Boundary terms in a cluster bound for the site-dependent Hubbard model on the two-leg ladder with flux π at n = 7/8

Spin-½ electrons move on an infinite one-dimensional lattice with sites A, B, C and D in each cell. Each cell's bonds, with the far end's cell offset in brackets, are of two types:
  α: A–C, C–A(1), with t = 1; B–D, D–B(1), with t = −1
  β (rungs): A–B, C–D, with t = 1.5
Each site has three bonds.

  H = −Σ_bonds t T_ij + Σ_sites U d_i,

with T_ij = Σ_σ (c†_iσ c_jσ + h.c.), n_i = n_i↑ + n_i↓ and d_i = n_i↑ n_i↓. Here U = 4 on A and D; U = 0 on B and C. There are n = 7/8 electrons per site, or 7/2 per cell, and e is the ground-state energy per site.

Take the cluster A0 B0 C0 D0 A1, with sites numbered 1 to 5 in that order. Sites are named by position, so B1 is site B of cell 1. Which equalities between the means of equivalent operators raise its lower bound on e most, starting from equal weights?

Bounds are rounded outwards (lower ones down, upper ones up). Gaps and percentages come from the printed numbers.

Averaging a ground state over the lattice's symmetries keeps its energy and gives equivalent terms equal means. The equivalent sites are A ~ D and B ~ C. Symmetries may change signs of c, so within a type a hopping on a bond of opposite t counts with a minus sign. So if a cluster operator h has the same total coefficient, for each type of term, as one cell of H − μ Σ n_i, then 4e − 3.5μ = ⟨h⟩, which is at least the lowest level λ of h over all sectors of particle number and Sᶻ. Each bound has its own best μ, and a cluster's means refer to a mixture of the lowest states of h with the right density. The cluster has the bonds α 13 24 35, β 12 34. Equal weights give
  h = −(4/3)(T_13 + T_35) + (4/3) T_24 − 1.5(T_12 + T_34) + (8/3)(d_1 + d_4 + d_5) − μ[(2/3)(n_1 + n_4 + n_5) + (n_2 + n_3)],
and e ≥ −2.0263 at μ ≈ 0.64. The largest sector has 100 states. Some of the means that should agree are (uncertified)
  d_1 0.077, d_4 0.072, d_5 0.015;
  T_13 1.023, −T_24 1.279, T_35 1.196;
  T_12 1.433, T_34 1.153;
  n_1 0.658, n_4 0.639, n_5 0.354;
  n_2 1.236, n_3 1.163.

Upper bounds come from trial states. Uncorrelated sites, filled at random so as to minimize just the on-site terms, have energy 0. A Hartree–Fock state (local spins up to 0.05, a net spin of 0.04 per site) gives e ≤ −1.5710. Matrix-product states of bond dimension 16, 40 and 100 give e ≤ −1.5916, −1.6082 and −1.6120. A gap is the distance from a lower bound to −1.6120, relative to the energy 1.6120 gained over the uncorrelated sites.

If operators F and G are equivalent in the lattice, a multiple of F − G may be added to h, and the best one forces ⟨F⟩ = ⟨G⟩. The sign changes can also make a mean vanish. Such operators are left out here, although forcing them to zero may gain more than any of these relations. We write X_ij = Σ_σ (c†_iσ c_jσ + h.c.) n_i,−σ and Y_ij = Σ_σ (c†_iσ c_jσ + h.c.)(n_i,−σ − n_j,−σ)². For the five types of operator whose means disagree most, among simple ones on up to three orbitals, imposing just the most violated relation gives
  −n_3 T_14 + n_3 T_45, with mean 0.881: e ≥ −1.9349;
  n_4 T_12 − n_5 T_34, with mean 0.593: e ≥ −1.9472;
  n_1 T_45 − n_5 T_14, with mean 0.526: e ≥ −1.9574;
  n_1 T_35 − n_5 T_13, with mean 0.452: e ≥ −1.9602;
  n_1 n_3 − n_3 n_5, with mean 0.406: e ≥ −1.9796.
Each step below makes such trials and keeps the best, reoptimizing all coefficients. An arrow is a translation, and ~ another symmetry.
step | F | G | their sites | ⟨F⟩, ⟨G⟩ before | both after | lower bound | its rise as a share of the starting gap
1 | −n_3 T_14 | −n_3 T_45 | C0 A0 D0 ~ C0 D0 A1 | 0.563, −0.318 | 0.216 | −1.9349 | 22%
2 | n_4 | n_5 | D0 ~ A1 | 0.783, 0.388 | 0.640 | −1.8906 | 11%
3 | −X_31 | X_24 | C0 A0 ~ B0 D0 | −0.484, −0.874 | −0.593 | −1.8662 | 5.9%
4 | X_54 | −X_45 | A1 D0 ~ D0 A1 | 0.107, −0.111 | 0.008 | −1.8506 | 3.8%
5 | −X_32 | X_23 | C0 B0 ~ B0 C0 | 0.110, −0.132 | 0.0002 | −1.8428 | 1.9%
6 | Y_12 | Y_34 | A0 B0 ~ C0 D0 | 0.929, 0.662 | 0.756 | −1.8360 | 1.6%
7 | n_3 n_4 | n_1 n_2 | C0 D0 ~ A0 B0 | 0.600, 0.522 | 0.567 | −1.8347 | 0.3%
8 | n_2 T_14 | −n_3 T_45 | B0 A0 D0 ~ C0 D0 A1 | 0.419, 0.206 | 0.284 | −1.8256 | 2.2%
9 | −n_4 T_35 | n_1 T_24 | D0 C0 A1 ~ A0 B0 D0 | −0.639, −0.781 | −0.702 | −1.8193 | 1.5%

At step 2 the largest mismatch, 0.506 between −Y_24 and Y_35, would have gained 0.0260, against 0.0443 for the one kept. Steps 1, 3, 4, 5, 6, 7, 8 and 9 bring in operators that h did not contain. Rounded to three decimals, the final certificate, at μ = −0.714, adds to h
  0.266(−n_3 T_14 + n_3 T_45) + 0.646(n_4 − n_5) + 0.322(−X_31 − X_24) + 0.652(X_54 + X_45) + 0.589(−X_32 − X_23) + 0.419(Y_12 − Y_34) + 0.891(n_3 n_4 − n_1 n_2) + 0.307(n_2 T_14 + n_3 T_45) + 0.358(−n_4 T_35 − n_1 T_24).
With 0, 1, 2, … electrons the lowest levels are about 0.00, −1.87, −3.95, −4.763, −4.778, −4.778, −4.03, −3.02, −0.76, 5.66, 13.71. The proved minimum gives e ≥ [−4.7784 − 0.714 × 3.5]/4 ≥ −1.8194. A separate certificate, not shown, has less rounded coefficients, and its own minimum over all particle numbers gives −1.8193.

Optimizing the weights of H's terms imposes 8 relations and gives −1.8716. Whole families, with S_i the spin at i, P_ij = c†_i↑ c†_i↓ c_j↓ c_j↑ + h.c., S_ij = ½ c†_i σ c_j + h.c. (σ being the Pauli matrices) and R_kij = c†_k↑ c†_k↓ (c_i↓ c_j↑ + c_j↓ c_i↑) + h.c., add to that:
family | more relations | lower bound | share of that gap closed
+ n_k T_ij | 11 | −1.8232 | 19%
+ d_k T_ij | 11 | −1.8332 | 15%
+ X_ij | 11 | −1.8341 | 14%
+ R_kij | 11 | −1.8416 | 12%
+ S_k·S_ij | 11 | −1.8433 | 11%
+ n_k S_i·S_j | 11 | −1.8573 | 5.5%
+ d_k S_i·S_j | 11 | −1.8604 | 4.3%
+ n_i d_j | 11 | −1.8657 | 2.3%
+ P_ij | 4 | −1.8685 | 1.2%
+ d_i d_j | 4 | −1.8686 | 1.2%
+ n_i n_j | 4 | −1.8701 | 0.6%
+ S_i·S_j | 4 | −1.8711 | 0.2%
+ Y_ij | 3 | −1.8712 | 0.2%
+ n_k n_i n_j | 3 | −1.8715 | 0.04%
+ the families on up to two orbitals together | 42 | −1.8151 | 22%
+ the families on up to three orbitals together | 111 | −1.7728 | 38%
The first eight families' largest mismatches at the optimized weights are n_2 T_14 0.324 against −n_3 T_45 −0.135; d_2 T_14 0.190 against −d_3 T_45 0.056; X_54 0.134 against −X_45 −0.142; R_124 0.016 against −R_435 −0.103; −S_4·S_35 0.118 against S_1·S_24 −0.003; n_5 S_3·S_4 −0.067 against n_4 S_1·S_2 −0.096; d_3 S_4·S_5 0.004 against d_2 S_1·S_4 −0.013; n_2 d_4 0.036 against n_3 d_5 0.022.
The family d_i, with one relation, gains next to nothing alone and has no row. The last row took 5 s from a warm start, and the nine chosen relations reach 82% of its gain over their starting point.

The gap 0.1608 of the best bound splits among the terms of H by the difference of their uncertified means (each T as on the first bond of its type):
term | coefficient per site | mean in the bound | in the best trial state | part of the gap
d_i on A and D | 2 | 0.0543 | 0.0625 | 0.0164
T_ij on α bonds | −1 | 1.0526 | 0.8254 | 0.2272
T_ij on β bonds | −0.75 | 1.1050 | 1.2155 | −0.0829
These approximate parts add up to 0.1607.

Result: −1.7728 ≤ e ≤ −1.6120, a gap of 10%. The lower bound comes from adding the families on up to three orbitals together, by a separate certificate that is not shown. The best mean-field energy found, −1.5710, is too high by 0.0410 to 0.2018.